Moments of a positive wave function for a sextic potential in three dimensions

(a) A particle in three dimensions has H = −∇² + V with V = r⁶/4 − r⁴ − 4r² (ħ²/2m = 1). E₀ is its lowest energy with angular momentum ℓ = 1. Enclose E₀ by the method of Handy and Bessis, with no trial state.
(b) As in (a), with ℓ = 2.

Bounds are rounded outwards (lower ones down, upper ones up). Gaps and percentages come from the rounded numbers as printed.

(a) Writing ψ = rYf(r), with Y a spherical harmonic, makes f a radial function in 5 dimensions, with ∇²f = f″ + 4f′/r and weight r⁴.

The lowest eigenfunction f is positive, so μₙ = (r²ⁿ e^(r²/2 − r⁴/8), f) are moments of a positive measure; set μ₀ = 1. Moving H onto the test function gives Eμₙ = (H(r²ⁿ e^(r²/2 − r⁴/8)), f), which fixes each next moment.

Eμ₀ = −5μ₀ − 3μ₁/2 gives μ₁ = (−2E − 10)/3. Now μ₁ ≥ 0, that is E ≤ −5.

Eμ₁ = −10μ₀ − 9μ₁ + μ₂/2 gives μ₂ = (−4E² − 56E − 120)/3. By Cauchy–Schwarz, μ₀μ₂ − μ₁² ≥ 0, that is −4E² − 52E − 115 ≥ 0. Its real zeros are near −10.1742 and −2.83. It is negative for E ≤ −10.18, so E₀ > −10.18.

Eμ₂ = −28μ₁ − 13μ₂ + 5μ₃/2 gives μ₃ = (−8E³ − 216E² − 1808E − 3680)/15. By Cauchy–Schwarz, μ₁μ₃ − μ₂² ≥ 0, that is −4E⁴ − 108E³ − 919E² − 2610E − 2200 ≥ 0. Its real zeros are near −12.6, −10.00000, −2.88 and −1.52. It is negative on [−9.999, −5], so E₀ < −9.999.

Eμ₃ = −54μ₂ − 17μ₃ + 9μ₄/2 gives μ₄ = (−16E⁴ − 704E³ − 13120E² − 99072E − 189920)/135. By Cauchy–Schwarz, μ₂μ₄ − μ₃² ≥ 0, that is −4E⁶ − 196E⁵ − 3299E⁴ − 23156E³ − 67454E² − 111580E − 123900 ≥ 0. Its real zeros are near −22.0, −12.7, −10.14637 and −2.86. It is negative on [−10.18, −10.147], so E₀ > −10.147.

So −10.147 ≤ E₀ ≤ −9.999, a gap of 2.5% of the height above the bottom of the well (5.93). Numerically (uncertified) E₀ ≈ −10.0679. On the same scale the lower bounds −10.180 and −10.147 miss it by 1.9% and 1.3%, and the upper bounds −5.000 and −9.999 by 85% and 1.2%.

(b) Writing ψ = r²Yf(r), with Y a spherical harmonic, makes f a radial function in 7 dimensions, with ∇²f = f″ + 6f′/r and weight r⁶.

Eμ₀ = −7μ₀ − μ₁/2 gives μ₁ = −2E − 14. Now μ₁ ≥ 0, that is E ≤ −7.

Eμ₁ = −14μ₀ − 11μ₁ + 3μ₂/2 gives μ₂ = (−4E² − 72E − 280)/3. By Cauchy–Schwarz, μ₀μ₂ − μ₁² ≥ 0, that is −4E² − 60E − 217 ≥ 0. Its real zeros are near −8.91421 and −6.09. It is negative for E ≤ −8.915, so E₀ > −8.915.

Eμ₂ = −36μ₁ − 15μ₂ + 7μ₃/2 gives μ₃ = (−8E³ − 264E² − 3152E − 11424)/21. By Cauchy–Schwarz, μ₁μ₃ − μ₂² ≥ 0, that is −4E⁴ − 132E³ − 1373E² − 5082E − 4312 ≥ 0. Its real zeros are near −17.0, −8.7228, −6.14 and −1.19. It is negative on [−8.72, −7], so E₀ < −8.72.

So −8.915 ≤ E₀ ≤ −8.720, a gap of 2.7% of the height above the bottom of the well (7.18). Numerically (uncertified) E₀ ≈ −8.8239. On the same scale the lower bound misses it by 1.3%, and the upper bounds −7.000 and −8.720 by 25% and 1.4%.